Choosing N-representability conditions beyond P, Q and G: 8 electrons in 7 orbitals of the molecule CH₅BOS (SMILES BOSC)

The molecule CH₅BOS (SMILES BOSC). Bond lengths in Å: B–H5 1.17; B–H6 1.18. We keep 8 electrons in 7 localized RHF/cc-pVDZ orbitals, and freeze the other 32. Filled in the mean field: 1 = σ(B–H6), 2 = σ(B–H5), 3 = p(O), 4 = p(S). Empty: 5 = p(B), 6 = σ*(B–H6), 7 = σ*(B–H5).

H = Σ h_pq E_pq + ½ Σ (pq|rs)(E_pq E_rs − δ_qr E_ps), where E_pq = a_p†a_q + b_p†b_q, and a and b annihilate up and down electrons. Our bounds are for this finite model, defined by these rounded integrals, with h_pq = h_qp, (pq|rs) = (qp|rs) = (rs|pq) and all others zero. Repulsion integrals under 8 were replaced by their mean field. All energies are in millihartree.
h11 = −2759, h22 = −2721, h33 = −2906, h44 = −2049, h55 = −2438, h66 = −2024, h77 = −1994, h12 = −75, h16 = −188, h17 = 10, h26 = −8, h27 = −199, h34 = −80, h35 = 42, h45 = 51, h67 = 11
(11|11) = 644, (11|22) = 326, (11|33) = 274, (11|44) = 170, (11|55) = 398, (11|66) = 588, (11|77) = 361, (22|22) = 642, (22|33) = 284, (22|44) = 150, (22|55) = 398, (22|66) = 359, (22|77) = 588, (33|33) = 688, (33|44) = 270, (33|55) = 402, (33|66) = 306, (33|77) = 310, (44|44) = 478, (44|55) = 192, (44|66) = 174, (44|77) = 160, (55|55) = 469, (55|66) = 415, (55|77) = 416, (66|66) = 585, (66|77) = 391, (77|77) = 589
(12|12) = 8, (15|15) = 32, (16|16) = 133, (17|17) = 19, (25|25) = 31, (26|26) = 18, (27|27) = 133, (35|35) = 76, (56|56) = 29, (57|57) = 28, (67|67) = 23
(11|16) = −48, (11|17) = −14, (11|26) = 30, (11|27) = 68, (11|35) = 44, (11|45) = −17, (22|16) = 65, (22|17) = 32, (22|26) = −11, (22|27) = −47, (22|35) = 41, (22|45) = −19, (22|67) = 10, (33|16) = 47, (33|17) = −15, (33|26) = −16, (33|27) = 44, (33|35) = −132, (33|67) = −38, (44|16) = 10, (44|17) = −10, (44|27) = 16, (44|35) = −31, (44|45) = 21, (44|67) = −11, (55|12) = 11, (55|16) = 73, (55|27) = 73, (55|35) = 21, (55|45) = −20, (55|67) = −9, (66|16) = −38, (66|17) = −11, (66|26) = 21, (66|27) = 73, (66|35) = 39, (66|45) = −18, (77|16) = 72, (77|17) = 22, (77|26) = −9, (77|27) = −37, (77|35) = 38, (77|45) = −19
(12|16) = 9, (12|17) = 9, (12|26) = 9, (12|27) = 11, (12|67) = 9, (13|15) = 9, (13|56) = 8, (15|25) = 17, (15|36) = 8, (15|56) = 27, (15|57) = 15, (16|27) = 21, (16|35) = 11, (16|67) = −10, (17|26) = 8, (17|67) = 16, (23|25) = 9, (23|57) = 8, (25|37) = 8, (25|56) = 15, (25|57) = 26, (26|27) = 9, (26|67) = 15, (27|35) = 11, (27|67) = −9, (35|67) = 8, (36|56) = 8, (37|57) = 8, (56|57) = 14

How cheaply can we bound the energy E of the lowest singlet to within 0.1? The variational 2-RDM (two-electron reduced density matrix) lower bound, or bootstrap, is a semidefinite program. Its unknowns are the one- and two-body moments (expectation values), and it minimizes ⟨H⟩ under conditions that the true state meets. The moments that it finds, the minimizer, need not be those of any state. They can be taken real, and averaged over spin rotations and the changes of orbitals' signs that leave H unchanged. We start with the sum rules ⟨N⟩ = 8, ⟨E_pq N⟩ = 8⟨E_pq⟩ and ⟨S²⟩ = 0, and with ⟨O†O⟩ ≥ 0 for every O that removes two electrons (the P condition), adds two (Q) or moves one (G). At each step we try further conditions, going on to larger ones, up to a limit, if none gains much. We shortlist them by their results, and from that list keep the cheapest that meets the target, or else the cheapest that gains at least half as much as the best.

For orbital 1, say, α1 = a1†a1, β1 = b1†b1, α1′ = 1 − α1, n1 = E11, m1 = 2 − n1, S1 is its spin, and z1 and s1 project on zero and single occupation. A configuration lists the number of electrons in each orbital. The upper bound comes from a trial state, here the lowest singlet eigenvector, at −12568.090. Its main configurations, with their weights rounded down, are 2222000 97.8%, 2022002 0.62%, 0222020 0.61%, 2202200 0.45%, 2212100 0.09%, 1122200 0.05%. Numbers are computed in floating point unless they are called proved. Proved bounds are rounded outwards. Unproved energies and gains can be off by 1 in their last digit, as we round them so that they add up. Working uses the printed numbers, an expectation value given without working uses the unrounded moments, and a 0 may be a small number rounded.

Step 1. P, Q and G give −12571.016, which leaves a gap of 2.926. We show a few of the moments, rounded, in units of 10⁻⁵. We mostly pick ones that differ a lot from the trial state's, or that a test below depends on.
moment | meaning | trial state | minimizer
z1 | σ(B–H6) empty | 684 | 787
z2 | σ(B–H5) empty | 707 | 800
m1m2 | holes in σ(B–H6) times holes in σ(B–H5) | 118 | 886
n5n7 | electrons in p(B) times electrons in σ*(B–H5) | 54 | 707
S2·S3 | spin correlation of σ(B–H5) and p(O) | −24 | −73
E61² | a pair from σ(B–H6) to σ*(B–H6) | −15720 | −16619
E31E65 | electrons from σ(B–H6) to p(O) and from p(B) to σ*(B–H6) | −565 | −1039
Against the trial state, the minimizer changes the terms of H that move no electrons by +4.19. Among the others, it saves most on moving a pair from σ(B–H6) to σ*(B–H6) (−1.20), then a pair from σ(B–H5) to σ*(B–H5) (−1.05), then a pair from p(O) to p(B) (−0.83).
With K = n5 + n6 + n7 electrons excited, ⟨K(K − 1)⟩/⟨K⟩ would be 1 for double excitations alone. It is 1.00 in the trial state and 1.69 in the minimizer, whose excitations come in larger bunches.

Erdahl's T2 condition is ⟨O†O + OO†⟩ ≥ 0 for any sum O of products of a creator followed by two annihilators. The three-body terms cancel. The negative eigenvalues of the whole T2 matrix, over spin orbitals, add up to −30793 in those units, with most weight on products of the orbitals 2†16 (3%), 3†16 (3%), 5†27 (3%) and 1†27 (3%).

To find the numbered tests, we scan thousands of simple inequalities at the minimizer, and pick a few that it breaks, favouring short ones with a large estimated gain. For contrast, we sometimes add one that it meets.

(1) This tests the amplitude for moving two electrons from σ(B–H6) and p(B) to p(O) and σ*(B–H6) with the T2 operators u = b1†a1a6, v = b2†a3a5 and w = b3†a1a5, writing (u,v) for ⟨u†v + vu†⟩.
(u,u) = ⟨α1β1′α6 + α1′β1α6′⟩ = ⟨α1′ − α1′β1′ − α1′α6 + β1′α6⟩ = 805 − 787 − 746 + 744 = 16
(v,v) = ⟨β2′α3α5 + β2α3′α5′⟩ = ⟨α3′ − β2′α3′ + β2′α5 − α3′α5⟩ = 748 − 124 + 239 − 721 = 142
(w,w) = ⟨α1β3′α5 + α1′β3α5′⟩ = ⟨α1′ − α1′β3′ − α1′α5 + β3′α5⟩ = 805 − 155 − 261 + 653 = 1042
(u,v) = 0
(u,w) = ⟨−a6†b3†b1a5⟩ = 283
(v,w) = ⟨−a3†b3†b2a1⟩ = −215
For O = 4u − v − w, (O,O) = 16(16) + 142 + 1042 − 8(0) − 8(283) + 2(−215) = −1254, which is impossible. The trial state gives 731. Mixing in 1254/1985 ≈ 63% of the trial state would repair it, so alone it can close at most that much of the gap.

(2) W = S2·S3 − S2·S6 vanishes unless σ(B–H5) has an unpaired electron. If only orbital 3 has one too, W ≥ −¾, and if only 6 has, W ≥ −¼. If both have, W is 0 in the quartet and ±½√3 in the doublets. So, rounding down, W ≥ −⅞ s2.
⟨⅞ s2 + S2·S3 − S2·S6⟩ = ⅞(61) + (−73) − 25 ≈ −45, which is impossible. The trial state gives 79.

(3) X = α2′ + α3′ + α4′ − β2′ takes integer values, so X(X − 1) ≥ 0.
⟨½X(X − 1)⟩ = ⟨β2′ − α2′β2′ + α2′α3′ − β2′α3′ + α2′α4′ − β2′α4′ + α3′α4′⟩ = 831 − 800 + 76 − 124 + 4 − 7 + 0 = −20, which is impossible. The trial state gives 46. So alone it can close at most 20/66 ≈ 30% of the gap.

T2′ extends T2 by letting each of its two squares add its own single annihilators, on any of the same orbitals, to O. Braces limit O to some orbitals. Three sets in braces give the orbitals for each of O's three factors. Doublet or quartet limits O to that spin. We can ask that a few orbitals have a positive reduced density matrix, with only the electron numbers and spins that the other orbitals can complete. Its higher moments are new unknowns, shared with any other condition on those orbitals. A triangle inequality says that the probabilities of an occupation pattern on three spin orbitals and of its opposite have a nonnegative sum.
A condition's cost is its number of Lagrange multipliers: one for an equation or inequality, and r(r + 1)/2 for each spin block with r rows, which makes 3724 for P, Q and G. Its least eigenvalue is that of its matrix at the current minimizer, in the moments' units, with a row for each distinct product of operators. Its gain is the rise in the bound when we add it and solve again. A density matrix has a row for each allowed state. Higher moments are chosen to make the least eigenvalue as large as possible, even where kept conditions share them.
To search for good orbitals for a type of condition, we estimate the gains of many choices, solve with up to three of the most promising, and list the best. Other candidates may just take the orbitals of a numbered test. In all we solve with 21 conditions, and list 11.
condition | cost | least eigenvalue | gain
(3) alone | 1 | – | 0.014
(1) alone | 1 | – | 0.116
density matrix of {2,3,4} | 105 | −1.3 | 0.014
T2 on {1,2}†{1,2}{6,7} | 172 | −182 | 0.615
(2) for every choice of orbitals | 210 | – | 0.020
quartet T2 on {1,2,6,7} | 300 | −149 | 1.090
T2 on {1,2,3}†{1,3}{5,6} | 378 | −103 | 0.213
T2′ on {1,2,7} | 606 | −146 | 0.379
all triangle inequalities | 728 | −33 | 0.067
quartet T2 on {1,2,3,6}†{1,3,6,7}{2,3,6,7} | 820 | −162 | 1.270
doublet T2 on {1,2,6}†{1,2,7}{2,6,7} | 903 | −194 | 0.923
We keep quartet T2 on {1,2,6,7}, and the gap falls to 1.836.

Step 2.
moment | meaning | trial state | minimizer
m1m3 | holes in σ(B–H6) times holes in p(O) | 49 | 685
m1n6 | holes in σ(B–H6) times electrons in σ*(B–H6) | 2568 | 2868
n5n7 | electrons in p(B) times electrons in σ*(B–H5) | 54 | 675
E53² | a pair from p(O) to p(B) | −13496 | −14651
E31E32 | electrons from σ(B–H6) to p(O) and from σ(B–H5) to p(O) | 225 | 371
⟨K(K − 1)⟩/⟨K⟩ is 1.69, against 1.00 in the trial state.

T1 is like T2, but for products of three annihilators. The negative eigenvalues of T1 add up to −4508, led by 156 (11%), 237 (8%), 257 (8%) and 127 (7%). Those of T2 add up to −22655, led by 3†16 (4%), 5†27 (4%), 3†27 (4%) and 1†35 (3%).

(4) This tests the amplitude for moving two electrons from σ(B–H6) and σ(B–H5) to p(O) with the T2 operators u = b1†a1a3, v = b2†a2a3 and w = b3†a1a2.
(u,u) = ⟨α1β1′α3 + α1′β1α3′⟩ = ⟨β1′ − α1′β1′ + α1′α3′ − β1′α3′⟩ = 778 − 724 + 150 − 192 = 12
(v,v) = ⟨α2β2′α3 + α2′β2α3′⟩ = ⟨β2′ − α2′β2′ + α2′α3′ − β2′α3′⟩ = 798 − 746 + 123 − 164 = 11
(w,w) = ⟨α1α2β3′ + α1′α2′β3⟩ = ⟨β3′ + α1′α2′ − α1′β3′ − α2′β3′⟩ = 745 + 140 − 192 − 164 = 529
(u,v) = ⟨−a1†b2†b1a2⟩ = −13
(u,w) = ⟨−a3†b3†b1a2⟩ = −185
(v,w) = ⟨a3†b3†b2a1⟩ = 185
For O = 2u − 2v + w, (O,O) = 4(12) + 4(11) + 529 − 8(−13) + 4(−185) − 4(185) = −755, which is impossible. The trial state gives 315.

(5) Let T = S1 + S2 + S3, the spin of σ(B–H6), σ(B–H5) and p(O), and X = s3 − s1 − s2. If just 3 is singly occupied, X = 1 and a spin is left over, so T² ≥ ¾. Otherwise X ≤ 0. So T² ≥ ¾X.
⟨T² − ¾X⟩ = ⟨(3/2) s1 + (3/2) s2 + 2 S1·S2 + 2 S1·S3 + 2 S2·S3⟩ = (3/2)(108) + (3/2)(104) + 2(−19) + 2(−63) + 2(−61) = 32, so it holds. The trial state gives 156.

(6) This tests the amplitude for moving two electrons from σ(B–H6) and σ(B–H5) to p(B) with the T1 operators u = b1a2a6, v = a1b1a6 and w = a5b5a6.
(u,u) = ⟨β1α2α6 + β1′α2′α6′⟩ = ⟨α6 + β1′α2′ − β1′α6 − α2′α6⟩ = 731 + 153 − 714 − 129 = 41
(v,v) = ⟨α1β1α6 + α1′β1′α6′⟩ = ⟨α6 + α1′β1′ − α1′α6 − β1′α6⟩ = 731 + 724 − 720 − 714 = 21
(w,w) = ⟨α5β5α6 + α5′β5′α6′⟩ = ⟨1 − α5 − β5 − α6 + α5β5 + α5α6 + β5α6⟩ = 100000 − 873 − 873 − 731 + 769 + 161 + 172 = 98625
(u,v) = ⟨a2†a1β1′ − a2†a1α6⟩ = −14 − 4 = −18
(u,w) = ⟨−a5†b5†b1a2⟩ = 2455
(v,w) = ⟨a5†b5†b1a1⟩ = −2123
For O = 20u − 19v − w, (O,O) = 400(41) + 361(21) + 98625 − 760(−18) − 40(2455) + 38(−2123) = −42588, which is impossible. The trial state gives 20209.

We solve with 19 conditions, and list 11.
condition | cost | least eigenvalue | gain
quartet T2 on {1,2,3} | 45 | −116 | 0.143
(5) for every choice of orbitals | 105 | – | 0.000
(4) for every choice of orbitals | 105 | – | 0.116
T1 on {1,2,5,6} | 220 | −109 | 0.281
T2 on {1,2,3} | 423 | −116 | 0.143
T2′ on {1,2,3} | 606 | −116 | 0.143
quartet T2 on {1,2,3,6}†{1,3,6,7}{2,3,6,7} | 820 | −178 | 0.414
quartet T2 on {2,5,6,7}†{1,3,5,7}{2,3,5,7} | 820 | −108 | 0.472
T2 on {2,5,6}†{2,3}{1,5,7} | 837 | −81 | 0.242
density matrix of {1,2,5,6} | 902 | −4.8 | 0.651
density matrix of {1,3,5,6} | 902 | −4.1 | 0.455
We keep quartet T2 on {2,5,6,7}†{1,3,5,7}{2,3,5,7}, and the gap falls to 1.364.

Step 3. The unit is now 10⁻⁴.
moment | meaning | trial state | minimizer
m1n6 | holes in σ(B–H6) times electrons in σ*(B–H6) | 257 | 284
n5n6 | electrons in p(B) times electrons in σ*(B–H6) | 5 | 62
n5n7 | electrons in p(B) times electrons in σ*(B–H5) | 5 | 62
E61² | a pair from σ(B–H6) to σ*(B–H6) | −1572 | −1614
E31E65 | electrons from σ(B–H6) to p(O) and from p(B) to σ*(B–H6) | −57 | −102
⟨K(K − 1)⟩/⟨K⟩ is 1.52, against 1.00 in the trial state.

The negative eigenvalues of T1 add up to −304, led by 136 (11%), 257 (11%), 156 (7%) and 126 (7%). Those of T2 add up to −1439, led by 5†16 (5%), 3†27 (4%), 3†16 (4%) and 1†35 (3%).

(7) This tests the amplitude for moving two electrons from σ(B–H6) and p(B) to p(O) and σ*(B–H6) with the T2 operators u = b6†a1a6, v = b7†a1a7, w = b5†a3a6 and x = b6†a3a5.
(u,u) = ⟨α1α6β6′ + α1′α6′β6⟩ = ⟨α6 − α1′α6 + α1′β6 − α6β6⟩ = 72 − 71 + 71 − 67 = 5
(v,v) = ⟨α1α7β7′ + α1′α7′β7⟩ = ⟨α7 − α1′α7 + α1′β7 − α7β7⟩ = 72 − 8 + 9 − 66 = 7
(w,w) = ⟨α3β5′α6 + α3′β5α6′⟩ = ⟨α6 + α3′β5 − α3′α6 − β5α6⟩ = 72 + 60 − 11 − 17 = 104
(x,x) = ⟨α3α5β6′ + α3′α5′β6⟩ = ⟨α5 − α3′α5 + α3′β6 − α5β6⟩ = 88 − 65 + 10 − 17 = 16
(u,v) = ⟨−a6†b7†b6a7⟩ = −3
(u,w) = ⟨−a3†b6†b5a1⟩ = 27
(u,x) = ⟨a1†a6†a5a3⟩ = −1
(v,w) = 0
(v,x) = 0
(w,x) = ⟨−a6†b6†b5a5⟩ = −15
For O = 8u + 3v − 2w − x, (O,O) = 64(5) + 9(7) + 4(104) + 16 + 48(−3) − 32(27) − 16(−1) − 12(0) − 6(0) + 4(−15) = −237, which is impossible. The trial state gives 132. So alone it can close at most 237/369 ≈ 64% of the gap.

(8) This tests the amplitude for moving a pair from σ(B–H6) to p(B) with the T1 operators u = a1b1a6, v = a1b2a6, w = b1a3a5 and x = a5b5a6.
(u,u) = ⟨α1β1α6 + α1′β1′α6′⟩ = ⟨α6 + α1′β1′ − α1′α6 − β1′α6⟩ = 3
(v,v) = ⟨α1β2α6 + α1′β2′α6′⟩ = ⟨α6 + α1′β2′ − α1′α6 − β2′α6⟩ = 4
(w,w) = ⟨β1α3α5 + β1′α3′α5′⟩ = ⟨α5 + β1′α3′ − β1′α5 − α3′α5⟩ = 16
(x,x) = ⟨α5β5α6 + α5′β5′α6′⟩ = ⟨1 − α5 − β5 − α6 + α5β5 + α5α6 + β5α6⟩ = 9855
(u,v) = ⟨−b2†b1α1′ + b2†b1α6⟩ = 2
(u,w) = ⟨−a1†a6†a5a3⟩ = 1
(u,x) = ⟨a5†b5†b1a1⟩ = −241
(v,w) = 0
(v,x) = ⟨a5†b5†b2a1⟩ = −203
(w,x) = ⟨a6†b5†b1a3⟩ = −180
For O = 20u + 14v + 7w + x, (O,O) = 400(3) + 196(4) + 49(16) + 9855 + 560(2) + 280(1) + 40(−241) + 196(0) + 28(−203) + 14(−180) = −3821, which is impossible. The trial state gives 1704.

The Brillouin conditions are ⟨[H, E_pq]⟩ = 0, which holds in any eigenstate.
We solve with 19 conditions, and list 10.
condition | cost | least eigenvalue | gain
(7) alone | 1 | – | 0.068
(8) with any coefficients | 10 | −5.6 | 0.145
Brillouin conditions | 21 | – | 0.009
density matrix of {1,5,6} | 105 | −0.48 | 0.234
T1 on {1,5}{5,6}{1,2,3,5} | 238 | −7.0 | 0.244
quartet T2 on {1,3,5,6} | 300 | −6.6 | 0.217
T2′ on {1,5,6} | 606 | −2.4 | 0.056
quartet T2 on {1,2,3,5,6,7}†{1,5,6}{3,5,6} | 666 | −8.8 | 0.385
density matrix of {1,2,5,6} | 902 | −0.31 | 0.554
doublet T2 on {1,3,6}†{1,3,5}{1,3,6} | 903 | −9.5 | 0.173
We keep quartet T2 on {1,2,3,5,6,7}†{1,5,6}{3,5,6}, and the gap falls to 0.979.

Step 4.
moment | meaning | trial state | minimizer
m1n7 | holes in σ(B–H6) times electrons in σ*(B–H5) | 8 | 23
m2n5 | holes in σ(B–H5) times electrons in p(B) | 38 | 79
m2n7 | holes in σ(B–H5) times electrons in σ*(B–H5) | 264 | 284
n5n7 | electrons in p(B) times electrons in σ*(B–H5) | 5 | 49
E61E72 | electrons from σ(B–H6) to σ*(B–H6) and from σ(B–H5) to σ*(B–H5) | −288 | −365
Against the trial state, the minimizer changes the terms of H that move no electrons by +1.86. Among the others, it saves most on moving two electrons from σ(B–H6) and σ(B–H5) to σ*(B–H6) and σ*(B–H5) (−0.39), then two electrons from σ(B–H5) and p(O) to p(B) and σ*(B–H5) (−0.35), then two electrons from σ(B–H6) and p(O) to p(B) and σ*(B–H6) (−0.25).
⟨K(K − 1)⟩/⟨K⟩ is 1.30, against 1.00 in the trial state.

The negative eigenvalues of T2 add up to −695, led by 3†27 (6%), 5†27 (4%), 2†35 (3%) and 5†16 (3%).

(9) This tests the amplitude for moving a pair from σ(B–H5) to p(B) with the T1 operators u = a2b2a7, v = a1b2a7, w = a2b2a6 and x = a5b5a7.
(u,u) = ⟨α2β2α7 + α2′β2′α7′⟩ = ⟨α7 + α2′β2′ − α2′α7 − β2′α7⟩ = 73 + 73 − 71 − 71 = 4
(v,v) = ⟨α1β2α7 + α1′β2′α7′⟩ = ⟨α7 + α1′β2′ − α1′α7 − β2′α7⟩ = 73 + 11 − 6 − 71 = 7
(w,w) = ⟨α2β2α6 + α2′β2′α6′⟩ = ⟨α6 + α2′β2′ − α2′α6 − β2′α6⟩ = 71 + 73 − 5 − 6 = 133
(x,x) = ⟨α5β5α7 + α5′β5′α7′⟩ = ⟨1 − α5 − β5 − α7 + α5β5 + α5α7 + β5α7⟩ = 10000 − 81 − 81 − 73 + 68 + 10 + 14 = 9857
(u,v) = ⟨−a2†a1β2′ + a2†a1α7⟩ = −(−2) + 2 = 4
(u,w) = ⟨a7†a6 − a7†a6α2′ − a7†a6β2′⟩ = 11 − 8 − 8 = −5
(u,x) = ⟨a5†b5†b2a2⟩ = −243
(v,w) = ⟨a1†a7†a6a2⟩ = −22
(v,x) = ⟨a5†b5†b2a1⟩ = −190
(w,x) = 0
For O = 20u + 15v + 3w + x, (O,O) = 400(4) + 225(7) + 9(133) + 9857 + 600(4) + 120(−5) + 40(−243) + 90(−22) + 30(−190) + 6(0) = −1371, which is impossible. The trial state gives 1775. So alone it can close at most 1371/3146 ≈ 44% of the gap.

We solve with 16 conditions, and list 8.
condition | cost | least eigenvalue | gain
(9) alone | 1 | – | 0.027
(9) with any coefficients | 10 | −3.1 | 0.063
T2 on {1,2,5,6,7}†{7}{2,3,5} | 585 | −3.3 | 0.065
T2′ on {2,5,7} | 606 | −0.86 | 0.017
T2′ on {1,2,6,7}†{1,2}{2,7} | 744 | −1.9 | 0.053
doublet T2 on {2,3,5,6,7}†{7}{1,2,3,6} | 820 | −2.9 | 0.075
density matrix of {1,2,6,7} | 902 | −0.16 | 0.441
density matrix of {1,2,5,6} | 902 | −0.14 | 0.234
We keep the density matrix of {1,2,6,7}, and the gap falls to 0.538.

Step 5.
moment | meaning | trial state | minimizer
m2m3 | holes in σ(B–H5) times holes in p(O) | 5 | 38
m2n5 | holes in σ(B–H5) times electrons in p(B) | 38 | 73
n5n7 | electrons in p(B) times electrons in σ*(B–H5) | 5 | 37
E53² | a pair from p(O) to p(B) | −1350 | −1386
E76n5 | an electron from σ*(B–H6) to σ*(B–H5), times electrons in p(B) | 0 | −19
⟨K(K − 1)⟩/⟨K⟩ is 1.26, against 1.00 in the trial state.

The negative eigenvalues of T1 add up to −88, led by 257 (22%), 136 (20%), 357 (7%) and 356 (6%). Those of T2 add up to −423, led by 3†27 (7%), 5†16 (5%), 3†35 (5%) and 5†35 (4%).

(10) This tests the amplitude for moving two electrons from σ(B–H5) and p(B) to p(O) and σ*(B–H5) with the T1 operators u = a2b5a7, v = a2b5a6 and w = a3a7b7.
(u,u) = ⟨α2β5α7 + α2′β5′α7′⟩ = ⟨α2′ − α2′β5 − α2′α7 + β5α7⟩ = 79 − 19 − 68 + 11 = 3
(v,v) = ⟨α2β5α6 + α2′β5′α6′⟩ = ⟨α2′ − α2′β5 − α2′α6 + β5α6⟩ = 79 − 19 − 3 + 9 = 66
(w,w) = ⟨α3α7β7 + α3′α7′β7′⟩ = ⟨α3′ − α3′α7 − α3′β7 + α7β7⟩ = 59 − 8 − 8 + 65 = 108
(u,v) = ⟨−a7†a6α2′ + a7†a6β5⟩ = −7 + (−5) = −12
(u,w) = ⟨−a3†b7†b5a2⟩ = 17
(v,w) = 0
For O = 6u + v − w, (O,O) = 36(3) + 66 + 108 + 12(−12) − 12(17) − 2(0) = −66, which is impossible. The trial state gives 58.

We solve with 33 conditions, and list 12. From a long list like this one we also drop some at random, but never the best of all.
condition | cost | least eigenvalue | gain
(10) with any coefficients | 6 | −1.7 | 0.016
T1 on {2,3}{5,7}{6,7} | 126 | −2.1 | 0.019
quartet T2 on {1,2,3,5} | 300 | −0.87 | 0.014
T2′ on {1,2,3} | 606 | 0.19 | 0.000
T2′ on {1,6,7}†{1,6}{3,5} | 673 | −3.0 | 0.041
quartet T2 on {1,2,5,7}†{1,5,6,7}{2,5,6,7} | 820 | −2.5 | 0.064
density matrix of {1,2,3,5} | 902 | −0.16 | 0.150
quartet T2 on {1,2,5,6}†{1,3,5,6,7}{2,3,5,6,7} | 1830 | −2.5 | 0.167
T1 on {1,3,5,7}{1,2,5,6,7}{1,2,5,6,7} | 2226 | −4.4 | 0.269
T1 on {1,2,3,5,6,7} | 2695 | −4.8 | 0.310
quartet T2 on {1,2,3,5,6,7} | 4095 | −5.4 | 0.361
T2′ on {1,2,3,5,6,7}†{2,3,5}{2,5,7} | 5322 | −7.1 | 0.082
We keep T1 on {1,3,5,7}{1,2,5,6,7}{1,2,5,6,7}, and the gap falls to 0.269.

Step 6.
moment | meaning | trial state | minimizer
m1m3 | holes in σ(B–H6) times holes in p(O) | 5 | 24
m3n6 | holes in p(O) times electrons in σ*(B–H6) | 5 | 23
n5n6 | electrons in p(B) times electrons in σ*(B–H6) | 5 | 27
E43 | an electron from p(O) to p(S) | 12 | 17
E53² | a pair from p(O) to p(B) | −1350 | −1376
⟨K(K − 1)⟩/⟨K⟩ is 1.17, against 1.00 in the trial state.

The negative eigenvalues of T2 add up to −135, led by 3†35 (7%), 5†35 (5%), 3†27 (4%) and 1†35 (4%).

We solve with 6 conditions, and list 2.
condition | cost | least eigenvalue | gain
T2′ on {1,2,3} | 606 | 0.22 | 0.000
quartet T2 on {1,2,3,5,6,7} | 4095 | −1.5 | 0.112
We keep quartet T2 on {1,2,3,5,6,7}, and the gap falls to 0.157.

Step 7. The unit is now 10⁻⁵.
moment | meaning | trial state | minimizer
m1m3 | holes in σ(B–H6) times holes in p(O) | 49 | 183
n5n6 | electrons in p(B) times electrons in σ*(B–H6) | 54 | 191
n5n7 | electrons in p(B) times electrons in σ*(B–H5) | 54 | 183
E53² | a pair from p(O) to p(B) | −13496 | −13629
E61² | a pair from σ(B–H6) to σ*(B–H6) | −15720 | −15766
Against the trial state, the minimizer changes the terms of H that move no electrons by +0.444. Among the others, it saves most on moving a pair from p(O) to p(B) (−0.101), then a pair from σ(B–H6) to σ*(B–H6) (−0.062), then a pair from σ(B–H5) to σ*(B–H5) (−0.059).

The negative eigenvalues of T1 add up to −35, led by 355 (21%), 257 (9%), 116 (8%) and 156 (7%). Those of T2 add up to −448, led by 3†35 (7%), 5†55 (5%), 5†35 (5%) and 6†16 (4%).

We solve with 14 conditions, and list 9.
condition | cost | least eigenvalue | gain
T2′ on {1,2,3} | 606 | 6.3 | 0.000
density matrix of {1,2,3,5} | 902 | −0.52 | 0.022
density matrices of {1,2,3,4} and {1,2,3,5} | 1804 | −0.52 | 0.023
T2′ on {1,2,3,4} | 2928 | 0.15 | 0.000
quartet T2 on {1,2,3,4,5,7} | 4095 | −0.34 | 0.000
all of T1 | 6958 | −4.3 | 0.028
T2 on {1,2,3,4,5,7}†{1,2,3,5}{1,2,3,5,7} | 12270 | −1.6 | 0.000
T2′ on {1,2,3,5,6,7} | 30201 | −25 | 0.133
T2′ on {1,3,5,6,7}†{1,2,3,5,6}{1,2,3,4,5,6,7} | 33730 | −29 | 0.096
We keep T2′ on {1,2,3,5,6,7}, and the gap falls to 0.024.

These seven additions cost 39210, and meet the target. Leaving out each addition in turn would lose 0.000, 0.000, 0.000, 0.002, 0.001, 0.000 and 0.133. So quartet T2 on {1,2,3,5,6,7}, the costliest that the target can spare, could now be dropped, which would save 4095 and leave a gap of 0.024. For comparison, P, Q and G would leave 0.391 with all of T1 at a cost of 6958, or 0.017 with all of T2′ at a cost of 74781.

For the conditions that we kept, the Lagrange multipliers write H as a constant plus terms with nonnegative expectation values (a sum-of-squares certificate, too long to print). Rounding them and the trial state, checking in exact arithmetic and rounding the result outwards proves −12568.114 ≤ E ≤ −12568.090.
Evaluating the certificate in the trial state shows where the remaining gap is, rounded so as to add up: 0.001 in P, 0.003 in Q, 0.004 in G, 0.001 in the density matrix of {1,2,6,7}, 0.001 in T1 on {1,3,5,7}{1,2,5,6,7}{1,2,5,6,7} and 0.014 in T2′ on {1,2,3,5,6,7}. The other conditions have under 0.001 each.